Quantum energy of scalar vibrations on a three-dimensional net with coordination 2, 3, 4, 6 and 7 at T = 1/8

The infinite net has sites A to E in each cell (r₁,r₂,r₃). The bonds are A–B, A–C, A–E(0,−1,−1), B–C, C–D, C–E, C–E(0,−1,0), C–E(1,−1,0), D–E, D–E(1,0,0), D–E(1,−1,0) and their translates, where a bare letter means cell 0. Each site has one displacement u, with mass 1 on A, B, D, E and 2 on C. Bonds have energy ½κ(u − u′)², with κ = 1 on every bond. With ħ and Boltzmann's constant 1, bound W, the excess of the quantum over the classical mean energy per mode.

Bounds are rounded outwards (lower ones down, upper ones up), and the gaps between them come from the printed numbers. The factor by which the site weights grow is rounded up to a multiple of 1/2.

W is the mean of g = T(y coth y − 1), y = 4√x, over the eigenvalues x = ω² of D, the matrix of force constants with each row divided by the mass of its site. As a sum of 2Tx/(x + ν²) over Matsubara frequencies ν, g(x) has derivatives of alternating sign. The absolute entries of D map the site weights (1, 1, 1, 2, 3) to (8, 4, 19/2, 18, 31), at most 21/2 times as much, so x ≤ 21/2.

Site A has one spring to mass 2 and two springs to mass 1, so Dᵢᵢ = 3 and (D²)ᵢᵢ = 3² + 1/2 + 2×1 = 23/2.
Site B has one spring to mass 2 and one spring to mass 1, so Dᵢᵢ = 2 and (D²)ᵢᵢ = 2² + 1/2 + 1 = 11/2.
Site C has six springs to mass 1, so Dᵢᵢ = 3 and (D²)ᵢᵢ = 3² + 6×1/2 = 12.
Site D has one spring to mass 2 and three springs to mass 1, so Dᵢᵢ = 4 and (D²)ᵢᵢ = 4² + 1/2 + 3×1 = 39/2.
Site E has three springs to mass 2 and four springs to mass 1, so Dᵢᵢ = 7 and (D²)ᵢᵢ = 7² + 3×1/2 + 4×1 = 109/2.

For k = 0, 1, …, the moments mₖ = ⟨xᵏ⟩ begin 1, 19/5, 103/5, 676/5, 4958/5, 38704/5, 62537, 2575984/5. The means of (21/2 − x)xᵏ begin 67/10, 193/10, 811/10, 428, 2671, 93707/5.

A Gauss, Radau or Lobatto rule replaces the spectrum by a few weighted nodes with the same moments up to order K, fixing none, one or both ends of x's range as nodes. The others are the roots of a polynomial that is orthogonal under the weight which vanishes at those ends. The rule integrates a Hermite interpolant of g, whose remainder has one sign, so rules with a node at 0 give lower bounds and the others upper bounds.
K = 1: Lobatto gives (67/105) g(0) + (38/105) g(21/2), so W ≥ 0.541.
   Gauss gives g(19/5), so W ≤ 0.850.
K = 2: Radau gives (154/515) g(0) + (361/515) g(103/19), so W ≥ 0.728.
   Radau gives 0.8793 g(193/67) + (616/5105) g(21/2) ≈ 0.6363 + 0.1804, so W ≤ 0.817.
K = 3: Lobatto gives 0.20067 g(0) + 0.72928 g(811/193) + 0.070048 g(21/2) ≈ 0 + 0.656 + 0.105, so W ≥ 0.761.
   Gauss, from the roots of 154x² − 1423x + 2235, gives 0.6569 g(2.006) + 0.3431 g(7.234) ≈ 0.383 + 0.419, so W ≤ 0.802.
K = 4: Radau, from the roots of 2235x² − 24574x + 53698, gives 0.1184 g(0) + 0.6510 g(3.008) + 0.2306 g(7.987) ≈ 0 + 0.483 + 0.297, so W ≥ 0.780.
   Radau, from the roots of 17088x² − 130237x + 168319, gives 0.5414 g(1.649) + 0.4215 g(5.972) + 0.03714 g(21/2) ≈ 0.280 + 0.462 + 0.056, so W ≤ 0.798.
K = 5: Lobatto, from the roots of 168319x² − 1683950x + 3343410, gives 0.1012 g(0) + 0.61507 g(2.7309) + 0.26634 g(7.2736) + 0.017434 g(21/2) ≈ 0 + 0.43133 + 0.32586 + 0.02607, so W ≥ 0.7832.
   Gauss, from the roots of 31789x³ − 416042x² + 1378418x − 965396, gives 0.297127 g(0.9561) + 0.518075 g(3.82275) + 0.184798 g(8.309) ≈ 0.10824 + 0.44171 + 0.24324, so W ≤ 0.7932.
K = 6: Radau, from the roots of 965396x³ − 13973563x² + 56581622x − 61484834, gives 0.061943 g(0) + 0.36995 g(1.7553) + 0.39738 g(4.3199) + 0.17073 g(8.399) ≈ 0 + 0.19884 + 0.36329 + 0.22606, so W ≥ 0.7881.
   Radau, from the roots of 35512829x³ − 444305482x² + 1383856328x − 876827366, gives 0.2645 g(0.8496) + 0.5311 g(3.609) + 0.1991 g(8.053) + 0.005272 g(21/2) ≈ 0.0890 + 0.4381 + 0.2576 + 0.0079, so W ≤ 0.7926.

Gaps are relative to the last row's midpoint, W ≈ 0.792, and some odd K are skipped.
K | W ≥ | W ≤ | gap/W
6 | 0.7881 | 0.7926 | 0.57%
7 | 0.7898 | 0.7922 | 0.30%
8 | 0.7908 | 0.7920 | 0.15%
10 | 0.79150 | 0.79177 | 0.034%
12 | 0.791597 | 0.791696 | 0.013%
14 | 0.791637 | 0.791671 | 0.0043%
16 | 0.791647 | 0.791659 | 0.0015%
These rules and 16 exact moments took 0.3 s. The Wigner–Kirkwood series begins 38/15 − 3296/225 + 692224/4725 − 40615936/23625 ≈ −1585, with growing terms. At K = 8, knowing only x ≤ 21 gives W ≤ 0.7921, and having no ceiling W ≤ 0.7922, which multiply the gap by 1.1 and 1.2.

The derivatives of √x and ln x alternate too, so the K = 16 rules put the zero-point energy per mode at 0.91592 ≤ ⟨ω⟩/2 ≤ 0.91629. For the classical free energy T⟨ln(ω/T)⟩ they give only the upper bound 0.3257, since the lower rule has a node at ω = 0.